Contact forces on a line: energy bounds for ABC with masses 4 : 1 : 2

Particles on a continuous line, at zero total momentum, have H = Σpᵢ²/2mᵢ − Σgᵢⱼ δ(xᵢ − xⱼ), with ħ = 1, masses m_A = 4, m_B = 1 and m_C = 2, and couplings g_AC = 3, g_BC = 4 and g_AB = 1, 2 or 5. Bound the bottom E of the spectrum of ABC, and test its stability.

Bounds given as decimals are rounded outwards (lower ones down, upper ones up), and decimal values of ε down. Percentages come from the printed numbers.

Pairs. If the kinetic energy is shared out as Σaᵢⱼpᵢⱼ², with pᵢⱼ conjugate to xᵢ − xⱼ, each attractive pair contributes at least −g²/4a. With μ the reduced mass, the naive a = 1/(4μ) drops the pairs' overall motion, and Hall and Post's a = (mᵢ + mⱼ)/(2μΣm) does not. Their optimized version also mixes spectators' momenta into each pᵢⱼ (particles are numbered alphabetically). Percentages are gaps to the best upper bound, relative to its size.
For g_AB = 1, the attractive pairs AB, AC and BC get a = (5/16, 3/16, 3/8) and E ≥ −4/5 − 12 − 32/3 = −352/15 (68%), or a = (25/56, 9/28, 9/28) and E ≥ −14/25 − 7 − 112/9 ≥ −20.01 (44%). With p₁₂ = (p₁ − p₂)/2 + (3/14)p₃, p₁₃ = (p₁ − p₃)/2 − (1/14)p₂ and p₂₃ = (p₂ − p₃)/2 − (7/26)p₁, the shares can be a = (0.1566, 0.3297, 0.6094), rounded down, and E ≥ −14.99 (7.6%).
For g_AB = 2, the attractive pairs AB, AC and BC get a = (5/16, 3/16, 3/8) and E ≥ −16/5 − 12 − 32/3 = −388/15 (55%), or a = (25/56, 9/28, 9/28) and E ≥ −56/25 − 7 − 112/9 ≥ −21.69 (30%). With p₁₂ = (p₁ − p₂)/2 + (3/14)p₃, p₁₃ = (p₁ − p₃)/2 and p₂₃ = (p₂ − p₃)/2 − (3/14)p₁, the shares can be a = (0.2764, 0.3090, 0.5316), rounded down, and E ≥ −18.43 (11%).
For g_AB = 5, the attractive pairs AB, AC and BC get a = (5/16, 3/16, 3/8) and E ≥ −20 − 12 − 32/3 = −128/3 (50%), or a = (25/56, 9/28, 9/28) and E ≥ −14 − 7 − 112/9 = −301/9 (17%). With p₁₂ = (p₁ − p₂)/2 + (5/24)p₃, p₁₃ = (p₁ − p₃)/2 + (3/20)p₂ and p₂₃ = (p₂ − p₃)/2 − (1/15)p₁, the shares can be a = (0.4620, 0.2589, 0.4087), rounded down, and E ≥ −32.01 (12%).

Orderings. Cut space into the orderings of the particles, and split each contact's g into shares y and y′ for the two orderings that meet there. In one ordering, give the particles numbers u that step up by y from left to right. Completing the squares |∂ᵢΨ + 2mᵢuᵢΨ|², with Σmu shifted to 0, absorbs those shares and leaves the energy ε = −2[Σmu² − (Σmu)²/Σm], so E ≥ min ε. One choice is y = g/2. Another is Barta's, 2mᵢuᵢ = −∂ᵢ ln ψ for ψ = exp(−Σκᵢⱼ|xᵢ − xⱼ|) with κ = μg, and then ε is ψ's local energy. Mirror images are counted together.
For g_AB = 1, κ = 4/5 (AB), 4 (AC) and 8/3 (BC).
ordering | ε for y = g/2 | 2mu from ψ | its ε
ABC | −118/7 | −24/5, −28/15, 20/3 | −236/15
ACB | −150/7 | −24/5, 4/3, 52/15 | −28/3
BAC | −54/7 | −52/15, −16/5, 20/3 | −92/5
Halving is limited by ACB, where u = (0, 3/2, 7/2) and E ≥ −2[67/4 − (13/2)²/7] = −150/7 (54%). Barta's choice is limited by BAC, and gives E ≥ −92/5 (32%).
For g_AB = 2, κ = 8/5 (AB), 4 (AC) and 8/3 (BC).
ordering | ε for y = g/2 | 2mu from ψ | its ε
ABC | −24 | −28/5, −16/15, 20/3 | −78/5
ACB | −150/7 | −28/5, 4/3, 64/15 | −202/15
BAC | −69/7 | −64/15, −12/5, 20/3 | −314/15
Halving is limited by ABC, where u = (0, 1, 3) and E ≥ −2[19 − 7²/7] = −24 (44%). Barta's choice is limited by BAC, and gives E ≥ −314/15 (26%).
For g_AB = 5, κ = 4 (AB), 4 (AC) and 8/3 (BC).
ordering | ε for y = g/2 | 2mu from ψ | its ε
ABC | −390/7 | −8, 4/3, 20/3 | −20
ACB | −150/7 | −8, 4/3, 20/3 | −92/3
BAC | −150/7 | −20/3, 0, 20/3 | −100/3
Halving is limited by ABC, where u = (0, 5/2, 9/2) and E ≥ −2[187/4 − (23/2)²/7] = −390/7 (95%). Barta's choice is limited by BAC, and gives E ≥ −100/3 (17%).

Best shares. Maximizing min ε, with y + y′ ≥ g at each contact, is a convex problem, whose solution is rounded here. The last column compares its multipliers with the orderings' probabilities in the best one-term trial state, each rounded so that they add up to 1. For g_AB = 1:
ordering | y | ε | probability
ABC | −0.18, 2.36 | −14.09 | 0.246 / 0.237
ACB | 1.2, 1.64 | −14.05 | 0.371 / 0.421
BAC | 1.18, 1.8 | −14.08 | 0.383 / 0.342
So E ≥ −14.09, and with six decimals in y, E ≥ −14.07 (1.0%, 0.06 s).
For g_AB = 2:
ordering | y | ε | probability
ABC | 0.36, 2.117 | −16.74 | 0.246 / 0.256
ACB | 1.243, 1.883 | −16.73 | 0.363 / 0.387
BAC | 1.64, 1.757 | −16.73 | 0.391 / 0.357
So E ≥ −16.74, and with six decimals in y, E ≥ −16.727 (0.41%, 0.01 s).
For g_AB = 5:
ordering | y | ε | probability
ABC | 1.98, 1.21 | −28.58 | 0.261 / 0.292
ACB | 1.38, 2.79 | −28.68 | 0.329 / 0.319
BAC | 3.02, 1.62 | −28.73 | 0.410 / 0.389
So E ≥ −28.73, and with six decimals in y, E ≥ −28.67 (0.53%, 0.02 s).

Upper bounds. The state exp(−Σ c × gap between neighbours) is continuous if each rate c depends only on the two groups that the gap separates, and an ordering then has weight Π1/c, as does its mirror image.
For g_AB = 1, ψ has c = 24/5 (A|BC), 52/15 (B|AC) and 20/3 (C|AB), and the weighted mean of its ε gives E ≤ −206/15. Rates (5.2, 3.6, 6.4) give −13.85, and a sum of six such terms gives −13.93 (0.6 s).
For g_AB = 2, ψ has c = 28/5 (A|BC), 64/15 (B|AC) and 20/3 (C|AB), and the weighted mean of its ε gives E ≤ −16.54. Rates (6, 4.3, 6.5) give −16.605, and a sum of six such terms gives −16.659 (0.8 s).
For g_AB = 5, ψ has c = 8 (A|BC), 20/3 (B|AC) and 20/3 (C|AB), and the weighted mean of its ε gives E ≤ −85/3. Rates (8.4, 6.3, 6.9) give −28.45, and a sum of six such terms gives −28.52 (0.5 s).

Result. The same method bounds the fragments, whose energies are the break-up thresholds. For g_AB = 1, −14.07 ≤ E ≤ −13.93. The thresholds obey E(AC) ≥ −6, E(BC) ≥ −16/3 and E(AB) ≥ −2/5, so ABC is stable by at least 7.9. For g_AB = 2, −16.727 ≤ E ≤ −16.659. The thresholds obey E(AC) ≥ −6, E(BC) ≥ −16/3 and E(AB) ≥ −8/5, so ABC is stable by at least 10. For g_AB = 5, −28.67 ≤ E ≤ −28.52. The thresholds obey E(AB) ≥ −10, E(AC) ≥ −6 and E(BC) ≥ −16/3, so ABC is stable by at least 18.